Raising a lower bound a few operators at a time: two C–H σ bonds and one unpaired electron of the cyclopropylmethyl radical with its C1–H5 and C1–H6 bonds stretched to 1.25 Å

The cyclopropylmethyl radical (C₄H₇, SMILES [CH2]C1CC1, with its heavy atoms numbered from the left), with its C1–H5 and C1–H6 bonds stretched from 1.07 to 1.25 Å. We keep 5 electrons in 5 delocalized ROHF/cc-pVDZ orbitals of the doublet, named by their main parts, and freeze the other 26. Filled in the mean field: 1 = σ(C1–H6) + σ(C1–H5), 2 = σ(C1–H6) − σ(C1–H5). Half filled: 3 = p(C1). Empty: 4 = σ*(C1–H6) + σ*(C1–H5), 5 = σ*(C1–H6) − σ*(C1–H5).

Let a_p and b_p remove an up and a down electron from orbital p, and E_pq = a_p†a_q + b_p†b_q. Then H = Σ h_pq E_pq + ½ Σ (pq|rs) (E_pq E_rs − δ_qr E_ps) is defined by these rounded integrals, with h_pq = h_qp and (pq|rs) = (qp|rs) = (rs|pq). Any others are set to zero. That can drop small repulsion integrals, apart from their mean field, which we add to h. With that and the rounding, this H is only a model of the active space. Energies are in millihartree.
h11 = −2527, h22 = −2246, h33 = −1989, h44 = −1757, h55 = −1685, h14 = −308, h24 = −5, h25 = −238
(11|11) = 550, (11|22) = 490, (11|33) = 452, (11|44) = 516, (11|55) = 491, (22|22) = 484, (22|33) = 414, (22|44) = 470, (22|55) = 489, (33|33) = 502, (33|44) = 422, (33|55) = 449, (44|44) = 518, (44|55) = 484, (55|55) = 536
(12|12) = 139, (13|13) = 55, (14|14) = 112, (15|15) = 48, (23|23) = 17, (24|24) = 76, (25|25) = 112, (34|34) = 32, (35|35) = 16, (45|45) = 111
(11|14) = 89, (11|24) = 2, (11|25) = 44, (22|14) = 34, (22|25) = 36, (33|14) = 108, (33|24) = 2, (33|25) = 102, (44|12) = 3, (44|14) = 62, (44|15) = −2, (44|25) = 16, (44|45) = 2, (55|12) = −2, (55|14) = 55, (55|24) = 2, (55|25) = 71
(12|15) = −19, (12|24) = −63, (12|45) = 112, (13|34) = 37, (14|24) = 2, (14|25) = 84, (15|24) = 52, (15|45) = −31, (23|35) = 13, (24|45) = −69

E₀ is the lowest energy of this finite-basis H for 5 electrons with total spin 1/2. ⟨H⟩ is linear in the moments γ_pq = ⟨E_pq⟩ and Γ(pq|rs) = ⟨E_pq E_rs⟩ − δ_qr γ_ps, the spin-free one- and two-electron reduced density matrices (RDMs). As H is real, we can take the state to be real, with γ_pq = γ_qp and Γ(pq|rs) = Γ(rs|pq) = Γ(qp|sr). Minimizing ⟨H⟩ over all values of the moments that meet a chosen set of necessary conditions is a semidefinite program, and gives a lower bound (the variational 2-RDM method, or bootstrap).

Our operators are the excitations E_pq, the triplet excitations M_pq = √6 b_p†a_q, the singlet pairs S_pq = b_q a_p + b_p a_q, the triplet pairs T_pq = √6 a_q a_p, the hole pairs S† and T†, and c_p = √2 a_p and c†. The square roots only clear fractions. Averaging a state over all directions of its spin leaves γ and Γ unchanged, so we always do so, for trial states too. Then γ and Γ determine the averages of our operators' products. Normal ordering gives
⟨E_pq†E_rs⟩ = δ_pr γ_qs + Γ(qp|rs)
⟨M_pq†M_rs⟩ = 3δ_pr γ_qs − Γ(qp|rs) − 2Γ(qs|rp)
⟨S_pq†S_rs⟩ = Γ(pr|qs) + Γ(ps|qr)
⟨T_pq†T_rs⟩ = Γ(pr|qs) − Γ(ps|qr)

The N-representability conditions that we impose are:
- Sum rules, two for the number of electrons and one for the total spin: Σ γ_pp = 5, Σ_r Γ(pq|rr) = 4γ_pq and Σ Γ(pq|qp) = −4.
- Box bounds: 0 ≤ γ_pp ≤ 2, 0 ≤ Γ(pp|qq) ≤ 4, and any other γ is within ±1 and Γ within ±2.
- ⟨A†A⟩ ≥ 0 for each single operator A above.
- The square O†O has ⟨O†O⟩ ≥ 0 for every real combination O of the operators in a chosen basis, so that their moment matrix ⟨A†B⟩ is positive semidefinite. It has a block for each type of operator, and the constant 1 counts as type E. Complete blocks give the P (S, T), Q (S†, T†) and G (E, M) conditions.

This H is small enough to diagonalize, so we do that first. To make a trial state, we take the main kets of the exact lowest state, and optimize and round their amplitudes. This trial state, which we don't normalize, gives an upper bound. In its kets, pq creates the singlet pair a_p†b_q† + a_q†b_p†, pp creates a_p†b_p†, and a lone p creates a_p†.
ψ = 100|11 22 3⟩ − 8|11 55 3⟩ − 7|22 44 3⟩ − 6|11 44 3⟩ + 6|22 34 1⟩ + 5|12 45 3⟩ − 3|22 55 3⟩ − 2|11 23 5⟩ + 2|14 22 3⟩ − |14 25 3⟩ + |44 55 3⟩
Its energy is U ≈ −7200.886, and its correlation energy, counted from its first ket, is 42. The orbitals hold 1.97, 1.97, 1.00, 0.03 and 0.03 electrons. By the gap we mean U minus the lower bound, and by a gain or loss a rise or fall of the lower bound. We also solve with complete blocks beforehand, and use that bound and E₀ to judge our progress and decide when to stop.

We start with these operators in the basis:
Complete blocks: S†, T†
The bound is then −7700.

At each step we look for single operators or small groups that would rule out the current minimizer, and shortlist them, mainly by cheap estimates that use ψ. We try each candidate by solving again, and keep the one that raises the bound most per operator. Those that we show or work through are picked afterwards: the winner, and a sample that favours large gains and violations. Choices are made before rounding, and ties or very near ties are broken arbitrarily. Gains, losses and computed bounds follow from the rounded gaps, so a very small gain or loss shows as zero. Moments, matrix entries, weights and other diagnostics are each rounded from unrounded values, so they can disagree in the last digits, or show as zero when small. Numbers are computed in floating point unless they are called proved. Proved bounds are rounded outwards, and the windows between them come from the printed numbers, as do percentages. By the minimizer we mean the optimal moments, taken near their analytic centre if they aren't unique.

The dual solution is a certificate: it writes ⟨H⟩ as the bound plus nonnegative terms, such as weighted squares. A term's slack is its value in ψ, so the slacks add up to the gap and show where the bound, or ψ, falls short. In a tight certificate, an operator's square can therefore have a large weight only if the operator nearly annihilates ψ. A certificate's split into squares isn't unique, so squares that we quote in different places can come from different splits.

Step 1. The gap is 499. We try 22 candidates, and show 11.
Slack in each block or other part of the certificate, leaving out any that rounds to zero: box bounds 3, single operators 95, S† 333, T† 68.
Terms with most slack, taking at most one from each block: the square of S44† + 0.85 S55† − 0.49 S25† + 0.39 S22† + … with weight 37 has 229; the square of M33 with weight 27 has 80.
(a) The minimizer has Γ(44|45) = −1.55 (0.00 in ψ; coefficient 4 in ⟨H⟩). For A = M44 and B = M54,
⟨A†A⟩ = 3γ44 − 3Γ(44|44) = 0.04
⟨A†B⟩ = −3Γ(44|45) = 4.66, ⟨B†B⟩ = 3γ44 − 2Γ(44|55) − Γ(45|54) = 0
So O = A − B has ⟨O†O⟩ = −9.3, against 0.12 in ψ.
Adding M44 and M54 gains 2. The new minimizer satisfies this square mainly by moving Γ(44|45) from −1.55 to 0.00.
(b) The minimizer has Γ(45|45) = −1.97 (0.01 in ψ; coefficient 111 in ⟨H⟩), Γ(24|45) = 1.97 (0.00 in ψ; coefficient −138 in ⟨H⟩), Γ(24|54) = 0.86 (0.00 in ψ; coefficient −138 in ⟨H⟩), γ22 = 1.24, γ25 = 0.47, γ44 = 0.01, γ55 = 0.01, Γ(24|42) = 0 and Γ(45|54) = −0.01. For O = E45 + 0.8 E54 − 0.7 E42,
⟨O†O⟩ = [γ55 + Γ(45|54)] + 0.64[γ44 + Γ(45|54)] + 0.49[γ22 + Γ(24|42)] + 1.6Γ(45|45) − 1.4[γ25 + Γ(24|45)] − 1.12Γ(24|54) = 0.00 + 0.00 + 0.61 − 3.15 − 3.42 − 0.96 = −6.92, against 1.0 in ψ.
Adding E42, E45 and E54 gains 325.
(c) The minimizer has Γ(12|45) = −0.86 (−0.02 in ψ; coefficient 224 in ⟨H⟩) and Γ(12|21) = −0.98. For O = E54 + 0.9 E12,
⟨O†O⟩ = [γ44 + Γ(45|54)] + 0.81[γ22 + Γ(12|21)] + 1.8Γ(12|45) = 0.00 + 0.21 − 1.55 = −1.34, against 0.04 in ψ.
Adding E12 and E54 gains 84.
Gains from other candidates: E24 and E45 → 129; E45 and E54 → 204; M24 and M45 → 128; M25 and M44 → 145; M44 and M45 → 1; M45 and M54 → 203; S24 and S45 → 124; T14 and T25 → 71.
We keep E42, E45 and E54. The new certificate has E42 in the square of E54 + 0.65 E45 − 0.38 E42, with weight 87, and its cross terms with E42 supply −42 of the coefficient −138 of Γ(24|45) in ⟨H⟩.

Step 2. The gap is 174.3. We try 23 candidates, and show 10.
Slack by part: box bounds 1, single operators 8, E 30, S† 99, T† 36.
(a) The minimizer has Γ(12|45) = −0.50 (−0.02 in ψ; coefficient 224 in ⟨H⟩), Γ(15|42) = 0.30 (0.01 in ψ; coefficient 104 in ⟨H⟩), Γ(11|44) = 0.16, Γ(14|41) = −0.12, Γ(22|55) = 0.02 and Γ(25|52) = −0.02. For O = T25 + 0.9 T14,
⟨O†O⟩ = [Γ(22|55) − Γ(25|52)] + 0.81[Γ(11|44) − Γ(14|41)] + 1.8[Γ(12|45) − Γ(15|42)] = 0.04 + 0.23 − 1.44 = −1.17, against 0.01 in ψ.
Adding T14 and T25 gains 16.9.
(b) The minimizer has Γ(24|54) = 0.44 (0.00 in ψ; coefficient −138 in ⟨H⟩), γ44 = 0.12, γ55 = 0.04, Γ(24|42) = 0.06 and Γ(45|54) = 0.00. For O = E45 − 0.9 E24,
⟨O†O⟩ = [γ55 + Γ(45|54)] + 0.81[γ44 + Γ(24|42)] − 1.8Γ(24|54) = 0.04 + 0.15 − 0.79 = −0.60, against 0.049 in ψ.
Adding E24 gains 35.5.
(c) The minimizer has Γ(11|45) = −0.74 (0.00 in ψ; coefficient 0 in ⟨H⟩), Γ(11|24) = 0.93 (0.00 in ψ; coefficient 4 in ⟨H⟩), γ11 = 1.79, γ22 = 1.56 and Γ(11|11) = 1.64. For O = E54 − 0.4 E42 + 0.3 E11,
⟨O†O⟩ = [γ44 + Γ(45|54)] + 0.16[γ22 + Γ(24|42)] + 0.09[γ11 + Γ(11|11)] − 0.8Γ(24|54) + 0.6Γ(11|45) − 0.24Γ(11|24) = 0.12 + 0.26 + 0.31 − 0.35 − 0.44 − 0.22 = −0.32, against 0.71 in ψ.
Adding E11 gains 0.9. The new minimizer satisfies this square mainly by moving Γ(11|45) from −0.74 to 0.11.
Gains from other candidates: E25 → 0.4; E44 → 2.8; E51 → 3.2; E52 → 0.8; M15, M24 and M45 → 35.1; M44 and M54 → 1.0; S24 and S45 → 29.1.
We keep E24. To see why E24 and E42 go together, note that E24|11 44 3⟩ = E42|11 22 3⟩. These kets have amplitudes −6 and 100 in ψ, so they cancel in E24 + 0.06 E42. Its square averages to 0.0033 in ψ, against 0.010 for E24 alone. The new certificate has E24 in the square of E45 − 0.5 E24 + 0.4 E54 − 0.03 E42, with weight 112, and its cross terms with E24 supply −111 of the coefficient −138 of Γ(24|54) in ⟨H⟩.

Step 3. The gap is 138.8. We try 23 candidates, and show 10.
(a) The minimizer has Γ(44|45) = −1.36 (0.00 in ψ; coefficient 4 in ⟨H⟩), γ44 = 0.07, γ45 = −0.32, γ55 = 0.07, Γ(44|44) = 0 and Γ(45|54) = −0.06. For O = E44 + E45,
⟨O†O⟩ = [γ44 + Γ(44|44)] + [γ55 + Γ(45|54)] + 2[γ45 + Γ(44|45)] = 0.07 + 0.01 − 3.36 = −3.28, against 0.09 in ψ.
Adding E44 gains 3.5.
(b) The minimizer has Γ(15|45) = 0.34 (0.00 in ψ; coefficient −62 in ⟨H⟩) and Γ(15|51) = 0. For O = E54 − 0.9 E15,
⟨O†O⟩ = [γ44 + Γ(45|54)] + 0.81[γ55 + Γ(15|51)] − 1.8Γ(15|45) = 0.01 + 0.06 − 0.61 = −0.54, against 0.048 in ψ.
Adding E15 gains 11.6.
(c) The minimizer has Γ(25|44) = 0.68 (0.00 in ψ; coefficient 32 in ⟨H⟩). For A = M54 and B = M24,
⟨A†A⟩ = 3γ44 − 2Γ(44|55) − Γ(45|54) = 0
⟨A†B⟩ = −Γ(24|45) − 2Γ(25|44) = −1.38, ⟨B†B⟩ = 3γ44 − 2Γ(22|44) − Γ(24|42) = 0.18
So O = A + 0.9B has ⟨O†O⟩ = −2.3, against 0.09 in ψ.
Adding M24 and M54 gains 16.6.
Gains from other candidates: E21 → 9.7; E25 → 0.8; E52 → 0.4; M44 and M54 → 1.9; S14 and S55 → 12.3; S25 and S55 → 16.8; T14 and T25 → 7.0.
We keep E15. Since E15 takes an electron from the nearly empty orbital 5, it nearly annihilates ψ, and its square averages to only 0.0050 there. The new certificate has E15 in the square of E15 − 0.38 E54 − 0.32 E24 − 0.12 E42 + …, with weight 77, and its cross terms with E15 supply −57 of the coefficient −62 of Γ(15|45) in ⟨H⟩.

Step 4. The gap is 127.2. We try 23 candidates, and show 8.
Terms with most slack: the square of S12† − 0.98 S24† − 0.55 S15† + 0.48 S45† + … with weight 115 has 32; the square of T12† + 0.78 T15† + 0.26 T45† + 0.12 T24† + … with weight 40 has 16.
(a) The minimizer has Γ(44|45) = −1.39 (0.00 in ψ; coefficient 4 in ⟨H⟩), γ45 = −0.43 (0.00 in ψ; coefficient 0 in ⟨H⟩), γ44 = 0.13, γ55 = 0.07, Γ(44|44) = 0 and Γ(45|54) = −0.04. For O = E44 + E45,
⟨O†O⟩ = [γ44 + Γ(44|44)] + [γ55 + Γ(45|54)] + 2[γ45 + Γ(44|45)] = 0.13 + 0.03 − 3.64 = −3.48, against 0.09 in ψ.
Adding E44 gains 4.0.
(b) The minimizer has Γ(25|44) = 0.51 (0.00 in ψ; coefficient 32 in ⟨H⟩), Γ(22|44) = 0.10, Γ(24|42) = 0.10, Γ(24|45) = 0.10 and Γ(44|55) = 0.13. For O = M24 + M54,
⟨O†O⟩ = [3γ44 − 2Γ(22|44) − Γ(24|42)] + [3γ44 − 2Γ(44|55) − Γ(45|54)] − 2[Γ(24|45) + 2Γ(25|44)] = 0.09 + 0.17 − 2.24 = −1.98, against 0.10 in ψ.
Adding M24 and M54 gains 26.3.
Gains from other candidates: the constant → 1.6; E33 → 1.4; E55 → 1.4; M44 and M54 → 2.0; S24 and S45 → 23.5; T24 and T45 → 14.7.
We keep M24 and M54. Since M54 takes an electron from the nearly empty orbital 4, it nearly annihilates ψ, and its square averages to only 0.066 there. The new certificate has M54 in the square of M54 + 0.9 M24, with weight 27, and its cross terms with M54 supply −49 of the coefficient −138 of Γ(24|45) in ⟨H⟩.

Step 5. The gap is 100.9. We try 35 candidates, and show 11.
Slack by part: single operators 9, E 9, M 3, S† 58, T† 22.
(a) The minimizer has Γ(11|45) = −0.86 (0.00 in ψ; coefficient 0 in ⟨H⟩) and Γ(14|51) = 0.41 (0.00 in ψ; coefficient 0 in ⟨H⟩). For A = T14, B = T15 and C = T45,
⟨A†A⟩ = Γ(11|44) − Γ(14|41) = 0.25
⟨A†B⟩ = Γ(11|45) − Γ(14|51) = −1.27, ⟨B†B⟩ = Γ(11|55) − Γ(15|51) = 0
⟨A†C⟩ = Γ(14|45) − Γ(15|44) = −0.65, ⟨B†C⟩ = Γ(14|55) − Γ(15|54) = −0.05, ⟨C†C⟩ = Γ(44|55) − Γ(45|54) = 0.13
So O = A + B + 0.5C has ⟨O†O⟩ = −3.0, against 0.11 in ψ.
Adding T14, T15 and T45 gains 1.6.
(b) The minimizer has Γ(44|45) = −1.44 (0.00 in ψ; coefficient 4 in ⟨H⟩), γ45 = −0.44 (0.00 in ψ; coefficient 0 in ⟨H⟩), γ44 = 0.13, γ55 = 0.09, Γ(44|44) = 0 and Γ(45|54) = −0.04. For O = E44 + E45,
⟨O†O⟩ = [γ44 + Γ(44|44)] + [γ55 + Γ(45|54)] + 2[γ45 + Γ(44|45)] = 0.13 + 0.05 − 3.76 = −3.58, against 0.09 in ψ.
Adding E44 gains 4.7.
(c) The minimizer has Γ(14|25) = −0.74 (−0.14 in ψ; coefficient 168 in ⟨H⟩), Γ(25|54) = −0.64 (0.00 in ψ; coefficient 0 in ⟨H⟩), Γ(14|45) = −0.35 (0.00 in ψ; coefficient 0 in ⟨H⟩), γ22 = 1.86, γ24 = −0.11, Γ(14|41) = −0.10 and Γ(25|52) = −0.09. For O = E14 + 0.9 E54 + 0.6 E52,
⟨O†O⟩ = [γ44 + Γ(14|41)] + 0.81[γ44 + Γ(45|54)] + 0.36[γ22 + Γ(25|52)] + 1.8Γ(14|45) + 1.2Γ(14|25) + 1.08[γ24 + Γ(25|54)] = 0.03 + 0.07 + 0.64 − 0.63 − 0.89 − 0.81 = −1.59, against 0.60 in ψ.
Adding E14 and E52 gains 18.5, and separately they gain 0.6 and 0.3.
Gains from other candidates: E14 → 0.6; E22 → 1.3; E41 → 0.3; E52 → 0.3; M44 → 3.2; M51 → 3.8; M55 → 0.7; S44 and S45 → 3.4.
We keep E14 and E52. The new certificate has E52 in the square of E14 + 0.23 E52 − 0.05 E42 + …, with weight 119, and its cross terms with E52 supply 55 of the coefficient 168 of Γ(14|25) in ⟨H⟩.

Step 6. The gap is 82.4. We try 32 candidates, and show 12.
(a) The minimizer has Γ(25|54) = −0.32 (0.00 in ψ; coefficient 0 in ⟨H⟩), γ55 = 0.05, Γ(25|52) = −0.05 and Γ(45|54) = −0.03. For O = E25 + E45,
⟨O†O⟩ = [γ55 + Γ(25|52)] + [γ55 + Γ(45|54)] + 2Γ(25|54) = 0.00 + 0.02 − 0.64 = −0.62, against 0.061 in ψ.
Adding E25 gains 12.1.
(b) The minimizer has Γ(11|45) = −1.12 (0.00 in ψ; coefficient 0 in ⟨H⟩), Γ(14|51) = 0.58 (0.00 in ψ; coefficient 0 in ⟨H⟩), Γ(11|44) = 0.20, Γ(11|55) = 0, Γ(14|41) = −0.06 and Γ(15|51) = 0. For O = T15 + 0.9 T14,
⟨O†O⟩ = [Γ(11|55) − Γ(15|51)] + 0.81[Γ(11|44) − Γ(14|41)] + 1.8[Γ(11|45) − Γ(14|51)] = 0.00 + 0.21 − 3.06 = −2.85, against 0.10 in ψ.
Adding T14 and T15 gains 0.8. The new minimizer satisfies this square mainly by moving Γ(11|45) from −1.12 to 0.01.
(c) The minimizer has Γ(14|25) = −0.38 (−0.14 in ψ; coefficient 168 in ⟨H⟩), Γ(14|14) = −0.36 (−0.14 in ψ; coefficient 112 in ⟨H⟩), Γ(14|41) = −0.057 (−0.01 in ψ; coefficient 112 in ⟨H⟩), γ11 = 1.92, γ22 = 1.83, γ44 = 0.140 and Γ(14|52) = 0.06. For O = E14 + 0.2 E41 + 0.2 E52,
⟨O†O⟩ = [γ44 + Γ(14|41)] + 0.04[γ11 + Γ(14|41)] + 0.04[γ22 + Γ(25|52)] + 0.4Γ(14|14) + 0.4Γ(14|25) + 0.08Γ(14|52) = 0.083 + 0.075 + 0.071 − 0.144 − 0.152 + 0.005 = −0.062, against 0.069 in ψ.
Adding E41 gains 6.2.
Gains from other candidates: E11 and E33 → 2.7; E21 → 7.3; E22 → 0.9; M12 → 1.1; M14 → 0.6; M34 and M35 → 0.9; M44 → 0.5; S22 and S55 → 7.0; S24 and S45 → 5.8.
We keep E25.

In tables, O combines the new operators, and perhaps some already in the basis, so that its square has a negative average at the minimizer.

Step 7. The gap is 70.3. We try 31 candidates, and show 7.
The off-diagonal moments that lower the minimizer's energy most, relative to ψ, are Γ(14|25) = −0.39 (−0.14 in ψ; coefficient 168 in ⟨H⟩), Γ(14|33) = −0.17 (−0.02 in ψ; coefficient 216 in ⟨H⟩) and Γ(14|14) = −0.36 (−0.14 in ψ; coefficient 112 in ⟨H⟩).
add | O | ⟨O†O⟩ | in ψ | gain
E21 | E45 + 0.9 E54 + 0.7 E21 | −0.11 | 0.051 | 2.7
E41 | E25 + 0.2 E41 + 0.2 E52 | −0.071 | 0.064 | 12.6
M25 | M54 + 0.9 M24 − 0.5 M25 | −0.035 | 0.11 | 0.2
M34, M35 | M34 + M35 | −5.5 | 0.08 | 0.8
M44 | M44 − M54 | −2.4 | 0.12 | 0.6
M51 | M24 + 0.7 M54 − 0.1 M51 | −0.051 | 0.066 | 1.1
S22, S55 | S55 + 0.2 S22 | −0.13 | 0.060 | 1.2
We keep E41.

Step 8. The gap is 57.7. We try 29 candidates, and show 8.
(a) The minimizer has Γ(25|44) = 0.12 (0.00 in ψ; coefficient 32 in ⟨H⟩), Γ(22|44) = 0.07, Γ(24|42) = −0.07, Γ(24|45) = −0.01, Γ(44|55) = 0.05 and Γ(45|54) = −0.03. For O = S24 − 0.9 S45,
⟨O†O⟩ = [Γ(22|44) + Γ(24|42)] + 0.81[Γ(44|55) + Γ(45|54)] − 1.8[Γ(24|45) + Γ(25|44)] = 0.000 + 0.016 − 0.198 = −0.182, against 0.033 in ψ.
Adding S24 and S45 gains 3.3.
(b) The minimizer has Γ(44|45) = −0.74 (0.00 in ψ; coefficient 4 in ⟨H⟩), γ44 = 0.10 and Γ(44|44) = 0. For O = M44 − M54,
⟨O†O⟩ = [3γ44 − 3Γ(44|44)] + [3γ44 − 2Γ(44|55) − Γ(45|54)] + 6Γ(44|45) = 0.30 + 0.23 − 4.44 = −3.91, against 0.12 in ψ.
Adding M44 gains 1.6.
(c) The minimizer has Γ(33|45) = 0.77 (0.00 in ψ; coefficient 0 in ⟨H⟩), γ33 = 1.03, γ55 = 0.04, Γ(33|33) = 0.09 and Γ(45|45) = −0.02. For O = E45 + 0.9 E54 − 0.8 E33,
⟨O†O⟩ = [γ55 + Γ(45|54)] + 0.81[γ44 + Γ(45|54)] + 0.64[γ33 + Γ(33|33)] + 1.8Γ(45|45) − 3.04Γ(33|45) = 0.01 + 0.06 + 0.72 − 0.04 − 2.34 = −1.59, against 0.74 in ψ.
Adding E33 gains 3.9.
Gains from other candidates: E11 → 2.0; E12 → 7.5; E44 → 9.0; M34 and M35 → 1.1; M55 → 0.8.
We keep E44.

Step 9. The gap is 48.7. We try 22 candidates, and show 10.
Slack by part: box bounds 0.6, single operators 4.7, E 14.2, S† 25.6, T† 3.6.
(a) The minimizer has Γ(12|54) = −0.11 (−0.03 in ψ; coefficient 224 in ⟨H⟩), Γ(45|54) = −0.05 (0.01 in ψ; coefficient 111 in ⟨H⟩), γ22 = 1.92, γ55 = 0.06 and Γ(12|21) = −1.82. For O = E45 + 0.7 E12,
⟨O†O⟩ = [γ55 + Γ(45|54)] + 0.49[γ22 + Γ(12|21)] + 1.4Γ(12|54) = 0.010 + 0.049 − 0.154 = −0.095, against 0.011 in ψ.
Adding E12 gains 6.6.
(b) The minimizer has Γ(25|55) = 0.21 (0.00 in ψ; coefficient 142 in ⟨H⟩), γ25 = 0.08, Γ(25|25) = −0.27, Γ(25|52) = 0.01 and Γ(55|55) = 0. For O = E25 − E55 + 0.3 E52,
⟨O†O⟩ = [γ55 + Γ(25|52)] + [γ55 + Γ(55|55)] + 0.09[γ22 + Γ(25|52)] − 2Γ(25|55) + 0.6Γ(25|25) − 0.6[γ25 + Γ(25|55)] = 0.07 + 0.06 + 0.17 − 0.42 − 0.16 − 0.17 = −0.45, against 0.14 in ψ.
Adding E55 gains 4.3.
(c) The minimizer has Γ(22|55) = 0.01. For O = M25 + M55,
⟨O†O⟩ = [3γ55 − 2Γ(22|55) − Γ(25|52)] + [3γ55 − 3Γ(55|55)] − 6Γ(25|55) = 0.15 + 0.18 − 1.26 = −0.93, against 0.10 in ψ.
Adding M25 and M55 gains 1.9, though neither helps alone.
Gains from other candidates: M15 and M45 → 2.5; M51 → 0.0; S11 and S44 → 1.2; S13 and S34 → 1.0; S22 and S55 → 2.0; S25 and S55 → 3.0; T15, T24 and T45 → 3.4.
We keep E12.

Step 10. The gap is 42.1. We try 22 candidates, and show 9.
Terms with most slack: the square of S11† + 0.9 S22† + 0.73 S33† − 0.66 S25† + … with weight 36 has 9; the square of E45 − 0.81 E24 − 0.57 E15 + 0.44 E12 + … with weight 115 has 5; the square of E34 with weight 91 has 2.2.
(a) The minimizer has Γ(14|33) = −0.22 (−0.02 in ψ; coefficient 216 in ⟨H⟩), γ11 = 1.96, γ33 = 0.99, γ44 = 0.065, Γ(14|14) = −0.22, Γ(14|41) = −0.031 and Γ(33|33) = 0.01. For O = E14 + 0.2 E33 + 0.1 E41,
⟨O†O⟩ = [γ44 + Γ(14|41)] + 0.04[γ33 + Γ(33|33)] + 0.01[γ11 + Γ(14|41)] + 0.44Γ(14|33) + 0.2Γ(14|14) = 0.034 + 0.040 + 0.019 − 0.097 − 0.044 = −0.048, against 0.043 in ψ.
Adding E33 gains 6.0.
(b) The minimizer has Γ(25|55) = 0.23 (0.00 in ψ; coefficient 142 in ⟨H⟩), γ55 = 0.04, Γ(25|52) = 0.01 and Γ(55|55) = 0. For O = E25 − E55,
⟨O†O⟩ = [γ55 + Γ(25|52)] + [γ55 + Γ(55|55)] − 2Γ(25|55) = 0.05 + 0.04 − 0.46 = −0.37, against 0.067 in ψ.
Adding E55 gains 6.0.
(c) The minimizer has Γ(22|55) = 0.01. For O = S25 − S55,
⟨O†O⟩ = [Γ(22|55) + Γ(25|52)] + 2Γ(55|55) − 4Γ(25|55) = 0.02 + 0.00 − 0.92 = −0.90, against 0.046 in ψ.
Adding S25 and S55 gains 3.3.
Gains from other candidates: M13 and M43 → 0.8; M25 and M55 → 2.6; S11 and S44 → 0.6; S15 and S45 → 2.3; S33 and S44 → 2.3; T15 and T45 → 1.1.
We keep E33, which counts the electrons in p(C1).

Step 11. The gap is 36.1. We try 26 candidates, and show 8.
Off the diagonal, the energy is lowered most by γ25 = 0.06 (0.02 in ψ; coefficient −476 in ⟨H⟩), Γ(15|24) = −0.24 (−0.08 in ψ; coefficient 104 in ⟨H⟩) and Γ(13|34) = −0.27 (−0.08 in ψ; coefficient 74 in ⟨H⟩).
add | O | ⟨O†O⟩ | in ψ | gain
E22 | E25 + 0.6 E33 − 0.3 E22 + 0.1 E52 | −0.047 | 0.016 | 0.7
E51 | E24 + 0.1 E51 | −0.022 | 0.014 | 5.2
E55 | E55 − 0.9 E44 − 0.7 E54 | −0.13 | 0.082 | 1.6
M13, M43 | M13 − 0.1 M43 | −0.036 | 0.044 | 0.2
M44 | M54 + 0.3 M24 − 0.3 M44 | −0.019 | 0.073 | 0.1
S22, S55 | S55 + 0.1 S22 | −0.059 | 0.0053 | 1.1
S33, S44 | S44 + 0.9 S33 | −0.68 | 0.033 | 2.4
S34, S35 | S34 + S35 | −0.27 | 0.037 | 0.0
We keep E51.

Step 12. The gap is 30.9. We try 25 candidates, and show 4.
Slack by part: box bounds 0.5, single operators 4.0, E 8.0, M 0.3, S† 15.6, T† 2.5.
Terms with most slack: the square of S13† + 0.28 S34† + … with weight 126 has 6; the square of E45 − 0.74 E24 + 0.65 E12 − 0.45 E15 + … with weight 123 has 3.5.
Gains from some candidates: E11 → 0.5; M21 → 0.2; S13 and S34 → 2.5; S22 and S55 → 1.8.
A larger group can help where its members can't. So when progress is slow, we may also add many of a block's operators at once, and repeatedly drop those that the certificate needs least. Of the groups along the way that are small enough for one step (never over 14) and keep over 15% of the gain that the pruning starts with, we take the one that gains most per operator. Blocks that are hardly violated or lack fewer than four operators are left out. A dash means that the operators added gain too little to be worth pruning, or that pruning left no such group.
block | lowest eigenvalue if complete | missing operators | gain from all | group left by pruning | its gain | per operator
E | −0.13 | 13 | 12.2 | E31, E34, E43, E55 | 7.9 | 2.0
M | −0.22 | 23 | 15.5 | M14, M15, M25, M33, M41, M42, M51, M52, M55 | 11.8 | 1.3
S | −0.44 | 15 | 15.5 | S13, S34 | 2.5 | 1.3
T | −0.10 | 10 | 0.1 | – | – | –
We keep E31, E34, E43 and E55.

Step 13. The gap is 23.01. We try 22 candidates, and show 7.
Slack by part: box bounds 0.1, single operators 1.5, E 10.8, S† 8.9, T† 1.7.
Terms with most slack: the square of E45 − 0.81 E24 + 0.61 E12 − 0.52 E15 + … with weight 116 has 3.2; the square of S33† + S22† + 0.94 S11† + 0.22 S44† + … with weight 32 has 2.6; the square of T14† + 0.73 T25† + … with weight 93 has 1.1.
Off the diagonal, the energy is lowered most by γ14 = 0.007 (−0.019 in ψ; coefficient −616 in ⟨H⟩), Γ(25|25) = −0.26 (−0.16 in ψ; coefficient 112 in ⟨H⟩), γ25 = 0.040 (0.019 in ψ; coefficient −476 in ⟨H⟩) and Γ(14|14) = −0.20 (−0.14 in ψ; coefficient 112 in ⟨H⟩).
add | O | ⟨O†O⟩ | in ψ | gain
E13 | E13 + 0.4 E34 + 0.2 E43 | −0.012 | 0.027 | 0.54
E21 | E45 + 0.4 E21 + 0.2 E12 | −0.011 | 0.020 | 0.30
E22 | E25 + 0.8 E33 − 0.5 E44 − 0.4 E22 + 0.1 E52 | −0.064 | 0.020 | 1.63
E35 | E35 − 0.9 E34 | −0.27 | 0.033 | 0.00
M25, M41, M52 | M25 − 0.1 M41 − 0.1 M52 | −0.11 | 0.020 | 0.48
S33, S44, S55 | S33 + 0.8 S55 + 0.6 S44 | −0.50 | 0.056 | 1.30
S33, S55 | S33 + S55 | −0.42 | 0.029 | 0.58
We keep E22.

Step 14. The gap is 21.38. We try 22 candidates, and show 6.
Gains from some candidates: M14, M25, M41 and M52 → 1.96; M25, M41 and M52 → 0.37; M25 and M52 → 0.17; S11, S22, S44 and S55 → 1.82; S22, S33, S44 and S55 → 2.72; S33, S44 and S55 → 1.51.
We again try pruning whole blocks.
block | lowest eigenvalue if complete | missing operators | gain from all | group left by pruning | its gain | per operator
E | −0.047 | 8 | 2.71 | E13, E32, E35 | 1.66 | 0.55
M | −0.18 | 23 | 8.50 | M14, M15, M25, M33, M41, M42, M51, M52 | 7.17 | 0.90
S | −0.32 | 15 | 6.58 | S11, S12, S22, S23, S35, S44, S45, S55 | 3.15 | 0.39
We keep M14, M15, M25, M33, M41, M42, M51 and M52.

With 28 operators added, the bound is −7215.10 and the gap is 14.21. We stop here to keep the program small.

Gains from completing one block: E → 3.16; M → 1.33; S → 4.16; T → 0.22.
Completing every block, which gives all of P, Q and G, would leave a gap of 6.90. Adding the T1 and T2 conditions as well, ⟨O†O + OO†⟩ ≥ 0 for every cubic O, would leave 1.058.

To see which of the first 13 choices still matter, we take each out of the final basis in turn:
operators | gain when added | loss if removed now
E42, E45, E54 | 325 | 228.9
E24 | 35.5 | 40.3
E15 | 11.6 | 12.19
M24, M54 | 26.3 | 3.57
E14, E52 | 18.5 | 26.3
E25 | 12.1 | 17.3
E41 | 12.6 | 12.46
E44 | 9.0 | 0.51
E12 | 6.6 | 16.7
E33 | 6.0 | 2.37
E51 | 5.2 | 0.60
E31, E34, E43, E55 | 7.9 | 4.68
E22 | 1.63 | 1.78

A cheaper search takes the candidate with the highest score per operator at each step, without trying the others. Let −v be the lowest eigenvalue that the candidate's block would have at the minimizer, and s the average in ψ of that eigenvector's square. To offset the factors √6, we divide the violations in blocks M, T and T† by 3 before comparing them. From the same start, each score picks up to 13 operators, and stops sooner if it finds no candidate that fits. These are its picks, and the gap after each:
By the violation v: S44 and S55 → 295.8; S45 → 295.1; S24 → 182.9; S25 → 122.4; S14 → 100.8; E34 and E35 → 100.5; S15 → 85.1; S33 → 81.9; S22 → 71.9; S11 → 67.1; E31 → 61.1.
By the relative violation v/(v + s): E15 and E24 → 453; E54 → 344; E45 → 131.3; E44 → 127.5; E55 → 127.0; E25 → 96.9; E12 → 91.5; E52 → 80.3; E14 → 57.5; E41 → 46.1; E42 → 36.1; E51 → 32.9.
By their product v²/(v + s): S44 and S55 → 295.8; S45 → 295.1; S24 → 182.9; S25 → 122.4; S14 → 100.8; E34 and E35 → 100.5; S15 → 85.1; S33 → 81.9; S22 → 71.9; S11 → 67.1; E31 → 61.1.
The search above left 42.1 after 13 operators.

The sum-of-squares certificate for the conditions that we chose, rounded to rational numbers and verified in exact arithmetic, proves E₀ ≥ −7215.11. These are some of its main squares:
weight | operator | slack
153 | E12 + 0.97 E45 − 0.44 E24 + 0.36 E54 + … | 1.8
153 | E25 + 0.85 E14 + 0.18 E52 + 0.16 E41 + … | 1.1
54 | M14 + 0.86 M25 − 0.14 M52 − 0.12 M41 + … | 0.7
44 | M24 + 0.57 M15 + 0.38 M54 − 0.11 M42 + … | 0.6
40 | S11† + 0.84 S22† − 0.39 S25† + 0.15 S44† + … | 0.4
33 | T24† + 0.92 T15† − 0.55 T12† − 0.04 T14† + … | 0.5
Note that E25|11 55 3⟩ = E52|11 22 3⟩. These kets have amplitudes −8 and 100 in ψ, so they cancel in E25 + 0.08 E52. Its square averages to 0.010 in ψ, against 0.022 for E25 alone.

With the trial state, we have proved −7215.11 ≤ E₀ ≤ −7200.88, a window of 14.23, or 34% of ψ's correlation energy. Our earlier diagonalization gave E₀ ≈ −7201.68, so the lower bound is off by 13.43 and the upper by 0.80.